A ring of 24 squares around 1/3 of a flux quantum

· A · · · B
· C D E F G
H I ○ J K L
M N O P Q R
S T U V W ·
X · · · · ·

A flux f = 1/3 threads the hole ○, and the lettered unit squares are field-free, with Neumann walls. Bound the lowest eigenvalue λ₁ of the continuum magnetic Laplacian.

Bounds, including those on the difference between two levels, are rounded outwards (lower ones down, upper ones up). Gaps and that difference come from the printed bounds.

For an upper bound, let ψ have constant modulus, and let its phase change only across the strips from the hole to the outside: D of length 1; HI and OU of length 2; JKL of length 3. They add like resistors, to Σ1/length = 7/3, so λ₁ ≤ (2π/3)²/(24×7/3) ≤ 0.0784.

From below, split ψ into its means on the squares and a remainder, which costs at least π². That gives 1/λ₁ ≤ 1/a + 1/π², where a is the lowest level of the squares' graph Laplacian, with the phase 2π/3 on NO and TU. Less 0.0271, that matrix has these Gaussian pivots:

square | neighbours | diagonal | pivot
A | C | 0.9729 | 0.973
B | G | 0.9729 | 0.973
C | A D I | 2.9729 | 1.945
D | C E | 1.9729 | 1.459
E | D F J | 2.9729 | 2.287
F | E G K | 2.9729 | 2.536
G | B F L | 2.9729 | 1.551
H | I M | 1.9729 | 1.973
I | C H N | 2.9729 | 1.705
J | E K P | 2.9729 | 2.421
K | F J L Q | 3.9729 | 2.855
L | G K R | 2.9729 | 1.716
M | H N S | 2.9729 | 2.312
N | I M O T | 3.9729 | 2.640
O | N P U | 2.9729 | 2.594
P | J O Q V | 3.9729 | 3.048
Q | K P R W | 3.9729 | 2.983
R | L Q | 1.9729 | 0.781
S | M T X | 2.9729 | 2.398
T | N S U | 2.9729 | 1.878
U | O T V | 2.9729 | 1.736
V | P U W | 2.9729 | 1.668
W | Q V | 1.9729 | 0.269
X | S | 0.9729 | 0.00066

All 24 are positive, so a > 0.0271 and λ₁ ≥ 0.0270. On Crouzeix–Raviart triangles of diameter h:

h | edges | Liu's bound | linear Ritz | gap/Ritz | time
1 | 159 | 0.0300 | 0.0387 | 22% | 20 ms
1/2 | 606 | 0.0322 | 0.0358 | 10% | 40 ms
1/4 | 2364 | 0.0332 | 0.0347 | 4.3% | 60 ms
1/8 | 9336 | 0.03361 | 0.03418 | 1.7% | 0.4 s

Given Liu's bound on a higher level, Lehmann–Goerisch with quartic elements encloses two.

f | graph bound | given | λ₁ | λ₂ | strips' bound
1/16 | 0.00104 | λ₃ ≥ 0.387 | 0.001314 to 0.001315 | 0.1998 to 0.1999 | π²/3584 ≤ 0.00276
1/8 | 0.00416 | λ₃ ≥ 0.391 | 0.005212 to 0.005213 | 0.1920 to 0.1921 | π²/896 ≤ 0.0111
1/4 | 0.0159 | λ₃ ≥ 0.402 | 0.02006 to 0.02007 | 0.1656 to 0.1657 | π²/224 ≤ 0.0441
1/3 | 0.0270 | λ₃ ≥ 0.409 | 0.03388 to 0.03389 | 0.1446 to 0.1447 | π²/126 ≤ 0.0784
3/8 | 0.0327 | λ₃ ≥ 0.412 | 0.04119 to 0.04120 | 0.1345 to 0.1346 | 9π²/896 ≤ 0.0992
7/16 | 0.0402 | λ₃ ≥ 0.414 | 0.05084 to 0.05086 | 0.1220 to 0.1221 | 7π²/512 ≤ 0.135
1/2 | 0.0435 | λ₃ ≥ 0.415 | 0.05510 to 0.05511 | 0.1167 to 0.1168 | π²/56 ≤ 0.177

At f = 1/2 they avoid crossing by 0.0615 to 0.0617, and the lower quartic state has these probabilities, in percent and uncertified:

   · <0.1    ·    ·    ·  6.6
   ·  0.2  0.5  2.8  5.0  6.2
 2.2  1.5    ○  4.2  5.4  6.2
 3.3  3.5  4.4  5.3  5.9  6.4
 4.3  4.4  5.0  5.7  6.2    ·
 4.8    ·    ·    ·    ·    ·